Bounds from closed walks for the attractive Hubbard model on the stacked honeycomb lattice at n = 1

Spin-½ electrons move on an infinite three-dimensional lattice with sites A and B in each cell. Each cell's bonds, with the far end's cell offset in brackets, are of two types:
  α: A–B, B–A(1,0,0), B–A(0,1,0), with t = 1
  β (between layers): A–A(0,0,1), B–B(0,0,1), with t = 0.25
Each site has five bonds.

  H = −Σ_bonds t T_ij + Σ_sites U d_i,

with T_ij = Σ_σ (c†_iσ c_jσ + h.c.), n_i = n_i↑ + n_i↓ and d_i = n_i↑ n_i↓. Here U = −8. There is n = 1 electron per site, and e is the ground-state energy per site. What do closed walks prove about e and ⟨d⟩?

Bounds are rounded outwards (lower ones down, upper ones up). Gaps come from the printed bounds, as does the percentage after “at least”, which is rounded down.

The Langer–Mattis bound. The lattice is bipartite, so averaging over particle–hole conjugation makes every ⟨n_iσ⟩ = ½. Then b_iσ = (2n_i,−σ − 1)c_iσ has {b, b†} = 1 and ⟨{c, b†}⟩ = 0, so c and b obey Pauli's principle as two orbitals would. Since d = (c†b + b†c)/4 + n_σ/2, H is quadratic in them apart from U/4 per site, and a level ε of the hopping matrix gives the block [[ε, −1], [−1, 0]] for each spin. Filling the negative levels gives
  e ≥ −2 − avg √(ε² + 4),
where avg is the mean over that matrix's spectrum. The Fermi sea in a staggered potential ±Δ, averaged over its sign, has ⟨d_i⟩ = ¼ + m_i², m_i being its staggered shift of ⟨n_i↑⟩. With |U|m² ≥ 2Δm − Δ²/|U|,
  e ≤ −2 + Δ²/8 − avg √(ε² + Δ²).

At wave vector k the levels solve ε² + (cos k₃)ε − 2.875 − 2 cos k₁ − 2 cos k₂ − 2 cos(k₁ − k₂) + 0.125 cos 2k₃ = 0. Let w count the walks of j steps to each site, weighted by the product of their t. Then Σw², averaged over the start, is M_2j = avg ε^2j.
  From A (and likewise B), by j:
    1: 1 on B(−1,0,0), B(0,−1,0), B; 0.25 on A(0,0,−1), A(0,0,1). Σw² = 3.125.
    2: 3.125 on A; 1 on A(−1,0,0), A(−1,1,0), A(0,−1,0), A(0,1,0), A(1,−1,0), A(1,0,0); 0.5 on B(−1,0,−1), B(−1,0,1), B(0,−1,−1), B(0,−1,1), B(0,0,−1), B(0,0,1); 0.0625 on A(0,0,−2), A(0,0,2). Σw² = 2211/128.
Carried on to j = 6, this gives M_2 = 3.125, M_4 = 2211/128, M_6 ≈ 122.18, M_8 ≈ 989.52, M_10 ≈ 8720.6 and M_12 ≈ 81397. Numbers marked ≈ are rounded from exact fractions, which the later steps use.

In x = ε², the square root has negative even derivatives and positive odd ones. So Gauss's quadrature overestimates its mean, and Radau's, with an extra node at x = 0, underestimates it.
  One Gauss node, at M_2: e ≥ −2 − √(3.125 + 4) ≥ −4.6693.
  One Radau node, at M_4/M_2 = 5.5275 with weight M_2²/M_4 = 1250/2211, and Δ = 3.6: −2 + 1.62 − (961/2211) × 3.6 − (1250/2211)√(5.5275 + 12.96) gives e ≤ −4.3755.
More nodes are zeros of the orthogonal polynomials P_(j+1) = εP_j − a_j P_(j−1), with a_j = 3.125, 2.4025, ≈3.5570, ≈2.6787, ≈3.4662, ≈2.7769. An equation with ≈ has rounded coefficients, and the nodes solve the exact one. Each sum is of weight × square root, and its bound is certified from unrounded values.
  Gauss, to M_6: x² − 9.0845x + 11.116 ≈ 0 at 1.45739 and 7.62715; 0.72971 × 2.33611 + 0.27029 × 3.40986 ≈ 2.62633, so e ≥ −4.6264.
  Radau, to M_8, Δ = 3.6: x² − 11.763x + 25.922 ≈ 0 at 2.93694 and 8.82632; 0.24826 × 3.60000 + 0.59600 × 3.98710 + 0.15574 × 4.66758 ≈ 3.99698, so e ≤ −4.3769.
  Gauss, to M_10: x³ − 15.229x² + 57.411x − 38.529 ≈ 0 at 0.85354, 4.63335 and 9.74255; 0.52054 × 2.20308 + 0.38959 × 2.93826 + 0.08987 × 3.70709 ≈ 2.62466, so e ≥ −4.6247.
  Radau, to M_12, Δ = 3.6: x³ − 18.006x² + 90.076x − 110.51 ≈ 0 at 1.82551, 5.87306 and 10.30777; 0.16171 × 3.60000 + 0.50847 × 3.84519 + 0.27126 × 4.33971 + 0.05856 × 4.82367 ≈ 3.99698, so e ≤ −4.3769.
Walks of 16, 24 or 32 steps give −4.6246 ≤ e ≤ −4.3769, in <0.1 s. By Radau's rule the lower formula is at most −4.6245.

Anderson's bound instead spreads one cell of H − μN over equivalent terms of an operator h on the sites B000 A001 B001 B002 A011 A101, numbered from 1, and takes its lowest level over all particle numbers. Sites are named by position, so B100 is site B of cell (1,0,0). The best weights, at μ = −4, round to
  h = −3(T_23 + T_35 + T_36)/3 − 0.5(T_13 + T_34)/2 − 2.21(d_2 + d_5 + d_6)/3 − 13.79 d_3 + 1.11(n_2 + n_5 + n_6)/3 + 6.89 n_3.
With 0, 1, 2, … electrons the lowest levels are about 0.00, −0.13, −1.293, −1.293, −1.293, −1.290, −1.290, −1.287, −1.287, −1.284, −1.284, −0.13, 0.00. The proved minimum gives e ≥ [−1.2932 − 4 × 2]/2 = −4.6466. A separate certificate, not shown, has less rounded coefficients, and its own minimum over all particle numbers gives −4.6442.
Below, U varies, and the best bounds' gap is relative to U/2 minus the upper bound.
U | Langer–Mattis | cluster | upper bound | gap
−2 | −2.1829 | −2.3372 | −2.0764 | 9.9%
−4 | −2.9258 | −3.0311 | −2.6906 | 34%
−8 | −4.6246 | −4.6442 | −4.3769 | 66%
−16 | −8.3627 | −8.3158 | −8.1935 | 63%
−32 | −16.1914 | −16.1451 | −16.0974 | 49%
The cluster is better at U = −16 and −32. At large |U| the two formulas tend to U/2 − 6.25/|U| and U/2 − 3.125/|U|.

At U = −8, a matrix-product state of bond dimension 120 on independent rods improves the upper bound to −4.3963, so at least 7% of the gap between the two 32-step bounds lies on the upper side. Thus −4.6246 ≤ e ≤ −4.3963. The lower bound comes from walks of 32 steps, by a separate certificate that is not shown. Since e is concave in U with slope ⟨d⟩, the chord to U = −2 gives ⟨d⟩ ≥ (−2.1829 + 4.3963)/6 ≥ 0.368, and that to U = −32 gives ⟨d⟩ ≤ (−4.3963 + 16.1451)/24 ≤ 0.490. Uncertified, the lower formula's slope is 0.447, and the best trial state has 0.455.